A biaxial molecular magnet of spin 4 in a tilted field: bounds from sums of squares

A giant spin has the anisotropy D S_z² + E′(S_x² − S_y²), with D = −1 and E′ = −0.3, so that z is its easy axis and y its hard one. The Zeeman field is (6, 0, 0.8). On the 9 states of S = 4, with [S_x, S_y] = iS_z,
H = −0.3 S_x² + 0.3 S_y² − S_z² − 6 S_x − 0.8 S_z.
Bound the lowest eigenvalue E.

Bounds are rounded outwards (lower ones down, upper ones up). Gaps and percentages come from the printed numbers, unless stated otherwise.

A coherent state along the unit vector n has ⟨S_x²⟩ = 14 n_x² + 2, so ⟨H⟩ = −4.2 n_x² + 4.2 n_y² − 14 n_z² − 24 n_x − 3.2 n_z − 2. At n = (√0.8064, 0, 0.44), E ≤ −31.057. At the unrounded minimum the curvatures of ⟨H⟩/S are 2.768 and 10.90, so harmonic fluctuations would lower its −31.0574 by (√10.90 − √2.768)²/4, to −31.7280 (uncertified). With m the projection on the unrounded best n, the states m = 3 and 2 lie 6.83 and 13.4 above m = 4, and |⟨4|H|2⟩| ≈ 3.07. Mixing m ≥ 2 gives E ≤ −31.7374 and m ≥ 0 gives E ≤ −31.8445.

Berezin–Lieb. H is an integral over coherent-state projectors, which resolve the identity, of a function found by S_x → 5 n_x and S_x² → 5·5.5 n_x² − 2.5. So E is at least that function's minimum on the sphere. The function is −8.25 n_x² + 8.25 n_y² − 27.5 n_z² − 30 n_x − 4 n_z + 2.5. Adding 30.25 (n² − 1) and completing squares, E ≥ 2.5 − 30.25 − 15²/22 − 2²/2.75 ≥ −39.432.

Real squares. Adding 1.15 times the Casimir S_x² + S_y² + S_z² = 20 gives H + 23 = 0.85 S_x² + 1.45 S_y² + 0.15 S_z² − 6 S_x − 0.8 S_z. Completing each square, E ≥ −23 − 3²/0.85 − 0.4²/0.15 ≥ −34.655. Equality would need the sharp values S_x ≈ 3.53, S_y = 0 and S_z ≈ 2.67, against ΔS_y ΔS_z ≥ |⟨S_x⟩|/2 ≈ 1.765.

Complex squares are positive too, and bring in the commutators:
A = 0.8 S_x + 0.63 iS_y − 2.85, A†A = 0.64 S_x² + 0.3969 S_y² − 4.56 S_x − 0.504 S_z + 8.1225,
B = 0.1 S_z − 0.3 iS_y − 0.085, B†B = 0.09 S_y² + 0.01 S_z² − 0.03 S_x − 0.017 S_z + 0.007225.
With 1.1 times the Casimir,
H + 22 = 0.8 S_x² + 1.4 S_y² + 0.1 S_z² − 6 S_x − 0.8 S_z = A†A/0.8 + B†B/0.1 + r S_y² − 2.85²/0.8 − 0.085²/0.1,
where r = 1.4 − 0.63²/0.8 − 0.3²/0.1 ≈ 0.0039 > 0. So E ≥ −22 − 2.85²/0.8 − 0.085²/0.1 ≥ −32.226.

Diagonalization gives E ≤ −31.866580, which is about 0.809 below the best coherent state's −31.0574. Gaps are shares of that 0.809. The ground state's unrounded moments give ⟨A†A/0.8⟩ ≈ 0.19, ⟨B†B/0.1⟩ ≈ 0.17 and ⟨r S_y²⟩ ≈ 0.0037. The harmonic estimate is too high by 17%. The best sums of squares of polynomials of degree d in the spin give these bounds, beside the (uncertified) moments of their dual solutions. Each row has its own certificate, which isn't printed, so d = 1 can beat the rounded squares above.
d | operators | E ≥ | gap | ⟨S_x²⟩ | ⟨S_y²⟩ | ⟨S_z²⟩ | ⟨S_x⟩ | ⟨S_z⟩ | time
1 | 4 | −32.222424 | 44% | 13.12 | 0.58 | 6.29 | 3.57 | 0.91 | 20 ms
2 | 9 | −31.866606 | 0.0032% | 13.65 | 0.96 | 5.39 | 3.60 | 1.36 | 60 ms
exact | – | −31.866581 | – | 13.65 | 0.96 | 5.39 | 3.60 | 1.36 | –

For other spins, with the linear terms multiplied by S/4, the energy, that scale and each method's gap are below. The row S = 4 uses the figures above, and the others unrounded ones.
S | E ≤ | scale | Berezin–Lieb | real squares | d = 1 | d = 2
2 | −8.423 | 0.365 | 1179% | 376% | 102% | ≤0.01%
4 | −31.866 | 0.809 | 935% | 345% | 44% | 0.0032%
8 | −123.635 | 1.59 | 893% | 360% | 15% | ≤0.01%
16 | −487.027 | 3.05 | 909% | 386% | 5.3% | ≤0.01%